Quantum bond vibrations in a C₂₂H₁₄ skeleton with one four-membered ring, one five-membered ring and three six-membered rings

In a Su–Schrieffer–Heeger model without Coulomb terms, 22 π electrons in all, each of spin ½, move on 22 carbon atoms, bonded along 1–2–3–4–5–6–7–8–9–10–11–12–13–14–15–16–17–18–13, 1–22–21–4, 5–12, 6–20–19–8, 7–10. The one-electron matrix h has −t on each of the 26 bonds, and each t is the coordinate of its own untruncated oscillator, with the potential (t − 1)²/κ and the quantum ω. In units of an unstrained bond's hopping, κ = 0.6 and ω = 0.05. Enclose the ground energy E, counted from the free oscillators' zero-point energy.

Bounds are rounded outwards (lower ones down, upper ones up), and both terms of a bond's energy are rounded so as to lower it. The tables' gaps come from the printed numbers.

At t = 1, det(x + h) = (x − 1)²(x + 1)²(x¹⁸ − 24x¹⁶ + 236x¹⁴ − 2x¹³ − 1233x¹² + 30x¹¹ + 3710x¹⁰ − 172x⁹ − 6514x⁸ + 476x⁷ + 6442x⁶ − 662x⁵ − 3251x⁴ + 426x³ + 653x² − 96x − 16). The occupied Hückel levels are −2.607, −2.205, −2.085, −1.664, −1.557, −1.150, −1.000, −1.000, −0.934, −0.640, −0.284, which before rounding give −30.251. A Lewis structure that doubles 1–22, 2–3, 4–21, 5–12, 6–7, 8–9, 10–11, 13–18, 14–15, 16–17, 19–20, at t = 1.6, gives E ≤ −11·2.6 = −28.6.

At any geometry the electrons' energy is at least −tr|X|, with X = h − μ, and tr|X| ≤ tr(A + XA⁻¹X)/2 for every matrix A > 0. That is quadratic in the t's, so H lies above a set of softened harmonic oscillators. For μ = 0 and a diagonal A, each atom adds −A/2. A bond gains −ct², with c the mean of 1/A on its two atoms, and its ground energy is −c/(1 − κc) + (ω/2)(√(1 − κc) − 1).
A = 2.1, as in McClelland's bound, gives E ≥ −22·1.05 − 26(0.6667 + 0.0039) = −40.5356. Better, take A = 2 on the 14 atoms with two bonds and 2.4 on the eight atoms with three bonds:
nine bonds of type 2–2: c = 1/2, 1 − κc = 7/10, energy −0.7143 − 0.0041
ten bonds of type 2–3: c = 11/24, 1 − κc = 29/40, energy −0.6322 − 0.0038
seven bonds of type 3–3: c = 5/12, 1 − κc = 3/4, energy −0.5556 − 0.0034
So E ≥ −(14·2 + 8·2.4)/2 − 9·0.7184 − 10·0.636 − 7·0.559 = −40.3386.

From above, relaxing the bonds to t = 1 + κp, with p the bond order, moves the levels to −3.43, −2.95, −2.86, −2.27, −2.07, −1.56, −1.41, −1.41, −1.33, −0.94, −0.51, at an elastic cost of 5.639. From the unrounded levels, that determinant gives E ≤ −35.816, and mixing in states with one phonon and one electron–hole pair gives E ≤ −35.855 (50 ms). The unrounded levels' HOMO–LUMO gap goes from 0.387 to 0.857. The tables give upper minus lower bound relative to the upper bound's gain over Hückel, here 5.604. The choice A = |X|, with μ at the Fermi level, makes the inequality exact at one geometry. At the relaxed one its diagonal is 1.83, 1.87, 1.80, 2.14, 1.99, 2.10, 1.88, 1.98, 1.50, 2.02, 1.75, 2.06, 2.13, 1.81, 1.87, 1.84, 1.87, 1.81, 1.79, 1.73, 1.80, 1.87. The first two rows are worked above, and each later bound is a separate certificate with a full matrix A.
A | E ≥ | gap
a number | −40.5356 | 84%
by number of bonds | −40.3386 | 80%
|X| with every t ≈ 1.35 | no bound: the oscillators are unstable | undefined
|X| at the relaxed geometry | −35.989 | 2.4%
optimized (0.2 s) | −35.987 | 2.4%

At the relaxed geometry the comparison potential touches the true one and is convex, so for classical nuclei that geometry is the global minimum (to 10⁻⁶ in energy). The optimized A leaves frequencies of 0.32 to 0.87 times ω. Against the determinant it loses 0.171, 1.3% of that in the potential's minimum and 98.7% in zero-point energy, while the phonon admixture gains 0.039. Uncertified:
bonds | Hückel p | relaxed t | mean t in the lower bound
1–2, 1–22 | 0.66 | 1.39 | 1.39
2–3, 14–15, 17–18, 21–22 | 0.68 | 1.41 | 1.41
3–4, 4–21 | 0.60 | 1.37 | 1.37
4–5 | 0.41 | 1.22 | 1.22
5–6 | 0.47 | 1.29 | 1.29
5–12 | 0.62 | 1.39 | 1.38
6–7 | 0.63 | 1.41 | 1.40
6–20 | 0.49 | 1.25 | 1.25
7–8 | 0.28 | 1.11 | 1.13
7–10 | 0.49 | 1.32 | 1.31
8–9 | 0.68 | 1.49 | 1.46
8–19 | 0.54 | 1.27 | 1.28
9–10 | 0.35 | 1.15 | 1.16
10–11 | 0.69 | 1.43 | 1.42
11–12 | 0.55 | 1.33 | 1.33
12–13 | 0.39 | 1.21 | 1.21
13–14, 13–18 | 0.61 | 1.37 | 1.37
15–16, 16–17 | 0.66 | 1.40 | 1.39
19–20 | 0.74 | 1.49 | 1.48

one change | range of relaxed t | E ≥, relaxed A | E ≥, optimized A | E ≤ | gap
ω = 0.03 | as above | −35.920 | −35.919 | −35.840 | 1.4%
ω = 0.3 | as above | −36.849 | −36.783 | −36.020 | 13%
ω = 0.5 | as above | −37.537 | −37.375 | −36.128 | 21%
ω = 1 | as above | −39.257 | −38.743 | −36.340 | 39%
κ = 0.1 | 1.03 to 1.08 | −31.206 | −31.205 | −31.177 | 3.0%
κ = 0.2 | 1.05 to 1.15 | −32.160 | −32.159 | −32.106 | 2.9%
κ = 0.3 | 1.07 to 1.23 | −33.115 | −33.114 | −33.038 | 2.7%
κ = 1.2 | 1.17 to 2.06 | unstable | −41.794 | −41.573 | 2.0%
κ = 1.5 | 1.19 to 2.36 | unstable | −44.731 | −44.464 | 1.9%